An exciton on an ionized donor in a trap: bounding the mean square distance between particles 1 and 2 from both sides by a moment bootstrap

Particles 1 and 2 move with masses 1 and 1 and charges −1 and 1, around a fixed particle 3 of charge 1. The distances of 1 and 2 from 3 are a and b, and from each other u. Throughout, ∇² stands for Σ∇ᵢ²/mᵢ and ∇f·∇g for Σ∇ᵢf·∇ᵢg/mᵢ, summed over the moving particles. Harmonic traps of frequencies 0.5 and 0.15 pull 1 and 2 towards 3. E is the ground-state energy. In units with ħ = 1, in which the Coulomb energy of unit charges at unit distance is 1,
  H = −∇²/2 + V, with V = −1/a + 1/b − 1/u + a²/8 + 9b²/800.
Take it as known from a trial state that E ≤ −0.02821. The trial state's other means are not bounds, however. The task is to bound the mean square distance between particles 1 and 2 in the exact state, without a basis set.

The configurations are |a − b| ≤ u ≤ a + b. The cosines of the triangle's angles at 1, 2 and 3 are c₁ = (a² + u² − b²)/(2au), c₂ = (b² + u² − a²)/(2bu) and c = (a² + b² − u²)/(2ab). The lowest state is unique and has no nodes, so it is a function of a, b and u. With Δ = ∇²,
  |∇a|² = 1, |∇b|² = 1, |∇u|² = 2, ∇a·∇b = 0, ∇a·∇u = c₁, ∇b·∇u = c₂, Δa = 2/a, Δb = 2/b, Δu = 4/u.
The quantity to bound is the mean of O = u². In the trial state, which comes from a large variational calculation, this mean is about 11.3 (computed).

Let ψ be the lowest state, ⟨X⟩ the mean of X with weight |ψ|², and g = ∇ ln ψ. For any function f, ⟨f(H − E)⟩ = 0, which after integrating by parts reads
  ⟨f|g|²/2 + f(V − E) − Δf/4⟩ = 0.
For any vector field Y, integrating by parts gives
  ⟨Y·g + div Y/2⟩ = 0,
where div(h∇v) = ∇h·∇v + hΔv. Here Y and ∇f must stay bounded near the charges, have no jumps, and grow at most like a power, so that no boundary term is left. The bootstrap keeps a few of these identities, forgets that they come from a wave function, and allows any probability distribution of the configuration and of g that satisfies them. The bound is the most extreme mean of any allowed distribution. An identity that this distribution already satisfies can't improve it alone. One that it violates may not either, if other distributions tie with it. To prove a bound, add the identities with multipliers, so that f and Y become sums, and κ multiplies the virial theorem, ⟨|g|²/2 − V′/2⟩ = 0, where V′ is the derivative of V with respect to a dilation, which multiplies each term by its degree in length. Completing the square in g gives
  ⟨f(V − E) − κV′/2 − Δf/4 + div Y/2 − |Y|²/(2(f + κ))⟩ ≤ 0, provided that f ≥ 0 and f + κ ≥ 0.
As f ≥ 0, this stays true with E raised to −0.02821. Call the function in these brackets U. Then if O + U ≥ C everywhere, ⟨O⟩ ≥ C, and if O − U ≤ C everywhere, ⟨O⟩ ≤ C. “Proved” means that this was verified rigorously for all configurations by Bernstein subdivision. Proved bounds are rounded outwards. Limits are for ε → 0⁺, and a vanishing probability can still add to a mean that is large there. The distributions are rounded, so they meet even the kept identities only to within about 3% of their terms.

Each round scans a list of 29 simple identities (26 for the upper bound) for single additions, taking each f with its matching Y. It also looks for groups, by adding all the identities up to some degree and, if they gain, dropping the least useful in turn. It sets aside additions that gain too little, are numerically doubtful, or would bring more than 8 new identities or 18 in all. Of the rest it keeps the one with the largest estimate of ln(old gap/new gap)/(n + 1), even if another has a better bound. Here n is the number of identities added, and the gap is to the trial state's mean of O. Any other additions shown are picked afterwards, and only if their bounds are worse and don't nearly tie. The tests on the distributions also come afterwards, and play no part in the choice.

First the lower bound. Start with (1), (2), (3) and (4):
  (1) f = 1: ⟨|g|²⟩/2 − ⟨1/a⟩ + ⟨1/b⟩ − ⟨1/u⟩ + ⟨a²⟩/8 + 9⟨b²⟩/800 − E = 0.
  (2) Y = ∇a: ⟨∇a·g⟩ + ⟨1/a⟩ = 0.
  (3) Y = ∇b: ⟨∇b·g⟩ + ⟨1/b⟩ = 0.
  (4) Y = ∇u: ⟨∇u·g⟩ + 2⟨1/u⟩ = 0.
With f = 3 and Y = 3.7∇a + ∇b + 2∇u, ⟨O⟩ ≥ 1.2 is proved.

Round 1. Some of the candidate identities:
  (5) f = u: ⟨u|g|²⟩/2 − ⟨1/u⟩ − 1 − ⟨u/a⟩ + ⟨u/b⟩ + ⟨a²u⟩/8 + 9⟨b²u⟩/800 − E⟨u⟩ = 0.
  (6) f = b: ⟨b|g|²⟩/2 − ⟨1/b⟩/2 + 1 − ⟨b/a⟩ − ⟨b/u⟩ + ⟨a²b⟩/8 + 9⟨b³⟩/800 − E⟨b⟩ = 0.
  (7) Y = b∇b: ⟨b∇b·g⟩ + 3/2 = 0.
  (8) f = a: ⟨a|g|²⟩/2 − ⟨1/a⟩/2 − 1 + ⟨a/b⟩ − ⟨a/u⟩ + ⟨a³⟩/8 + 9⟨ab²⟩/800 − E⟨a⟩ = 0.
  (9) Y = a∇a: ⟨a∇a·g⟩ + 3/2 = 0.
  (10) Y = a∇u: ⟨a∇u·g⟩ + 2⟨a/u⟩ + ⟨c₁⟩/2 = 0.
  (11) The virial theorem, from ⟨[H, G]⟩ = 0 for the generator G of dilations: ⟨|g|²⟩/2 − ⟨1/a⟩/2 + ⟨1/b⟩/2 − ⟨1/u⟩/2 − ⟨a²⟩/8 − 9⟨b²⟩/800 = 0.
  (12) Y = b∇a: ⟨b∇a·g⟩ + ⟨b/a⟩ = 0.
  (13) Y = u∇b: ⟨u∇b·g⟩ + ⟨u/b⟩ + ⟨c₂⟩/2 = 0.
Adding identities to those kept so far would give (computed):
  (5), (6), (7), (8), (9), (10) and (11): ⟨O⟩ ≥ 5.5
  (12): no gain (meaning under about 1% of what is left to gain)
  (13): no gain
Keep (5), (6), (7), (8), (9), (10) and (11). Leaving one of them out would give, for example (computed):
  (5), (6), (7), (8), (9) and (10) alone: ⟨O⟩ ≥ 3.9
  (5), (6), (7), (8), (9) and (11) alone: ⟨O⟩ ≥ 2.8
With f = 5.9 + 3.7a + 1.5b − 1.5u, Y = (11.3 + 4a)∇a + (5b − 6)∇b + (4 + 2.6a)∇u and κ = 7, ⟨O⟩ ≥ 5.3 is proved.
One more round was tried, but did not end in a better proved bound.

Now the upper bound. Start with (1), (2), (3) and (4).
With f = 100 and Y = 100∇a − 40∇b + 50∇u, ⟨O⟩ ≤ 101 is proved.

Round 1. Some of the candidate identities:
  (14) Y = a∇b: ⟨a∇b·g⟩ + ⟨a/b⟩ = 0.
  (15) f = u²: ⟨u²|g|²⟩/2 − 3 − ⟨u²/a⟩ + ⟨u²/b⟩ − ⟨u⟩ + ⟨a²u²⟩/8 + 9⟨b²u²⟩/800 − E⟨u²⟩ = 0.
  (16) Y = u²∇a: ⟨u²∇a·g⟩ + ⟨u²/a⟩ + ⟨uc₁⟩ = 0.
  (17) Y = u²∇u: ⟨u²∇u·g⟩ + 4⟨u⟩ = 0.
  (18) Y = u²∇b: ⟨u²∇b·g⟩ + ⟨u²/b⟩ + ⟨uc₂⟩ = 0.
  (19) Y = u∇a: ⟨u∇a·g⟩ + ⟨u/a⟩ + ⟨c₁⟩/2 = 0.
  (20) Y = u∇u: ⟨u∇u·g⟩ + 3 = 0.
Adding identities to those kept so far would give (computed):
  (14): no gain
  (15), (16), (17) and (18): ⟨O⟩ ≤ 32
  (19): no gain
  (20): ⟨O⟩ ≤ 80
Keep (15), (16), (17) and (18). Leaving one of them out would give, for example (computed):
  (15), (16) and (17) alone: ⟨O⟩ ≤ 36
With f = 16 + 2.5u² and Y = (17 + 3u²)∇a + (u² − 10)∇b + (8 + 0.005u²)∇u, ⟨O⟩ ≤ 33 is proved.

Round 2. Some of the candidate identities:
  (21) Y = au∇a: ⟨au∇a·g⟩ + 3⟨u⟩/2 + ⟨ac₁⟩/2 = 0.
Adding identities to those kept so far would give (computed):
  (9): ⟨O⟩ ≤ 30.3
  (21): ⟨O⟩ ≤ 22.1
  (11): ⟨O⟩ ≤ 29.4
  (20): ⟨O⟩ ≤ 29.4
Keep (21). With f = 12.2 + 3.5u² and Y = (12.2 + 4.5au + 3.5u²)∇a + (1.5u² − 8)∇b + (6.3 + 0.2u²)∇u, ⟨O⟩ ≤ 22.3 is proved.
The allowed distribution with the largest ⟨O⟩ is about this one (computed), which no wave function has:
  probability 0.594 at a = 1.2, b = 4.76, u = 4.8 (85° apart as seen from 3), with g = −1.28∇a − 0.29∇b − 0.12∇u
  probability 0.17 at a = 1.18, b = 4.58, u = 5.76 (in line on opposite sides of 3), with g = −1.24∇a − 0.33∇b − 0.1∇u
  probability 0.14 at a = 0.88, b = 5.33, u = 4.45 (in line on the same side of 3), with g = −1.22∇a − 0.27∇b − 0.13∇u
  probability 0.067 at a = 1.26, b = 0.99, u = 0.27 (in line on the same side of 3), with g = −1.12∇a + 0.634∇b − 0.507∇u
  probability 0.029 at a = 3.5, b = 2, u = 1.5 (in line on the same side of 3), with g = −2.18∇a + 0.23∇b − 0.34∇u
  probability 0.45ε at a = ε, b = 4 + ε, u = 4 (particle 1 at 3, in line on the same side of 3), with g = −∇a − 0.23∇b − 0.14∇u
  probability 0.014ε at a = ε, b = 8 + ε, u = 8 (particle 1 at 3, in line on the same side of 3), with g = −∇a − 0.373∇b − 0.081∇u

Round 3. Some of the candidate identities, tested on this distribution with E = −0.02821:
  (6) as above.
    Here the left side is 4.24 − 0.14 + 1.00 − 5.85 − 1.18 + 0.82 + 1.15 + 0.13 ≈ 0.17.
  (12) as above.
    Here the left side is −5.78 + 5.85 ≈ 0.07.
  (7) as above.
    Here the left side is −1.67 + 1.50 ≈ −0.17.
  (22) Y = b∇u: ⟨b∇u·g⟩ + 2⟨b/u⟩ + ⟨c₂⟩/2 = 0.
    Here the left side is −3.27 + 2.35 + 0.39 ≈ −0.53.
  (11) as above.
    Here the left side is 1.05 − 0.66 + 0.14 − 0.23 − 0.21 − 0.24 ≈ −0.15.
  (13) as above.
    Here the left side is −1.78 + 0.97 + 0.39 ≈ −0.42.
Adding identities to those kept so far would give (computed):
  (6), (7), (12) and (22): ⟨O⟩ ≤ 21.9
  (11): ⟨O⟩ ≤ 21.6
  (12): no gain
  (13): ⟨O⟩ ≤ 18.5
Keep (13). With f = 20 + 3u² and Y = (20 + 4au + 3u²)∇a + (11 − 18u + 4.4u²)∇b + (10 − 0.005u²)∇u, ⟨O⟩ ≤ 18.7 is proved.
One more round was tried, but did not end in a better proved bound.

Together, 5.3 ≤ ⟨O⟩ ≤ 18.7.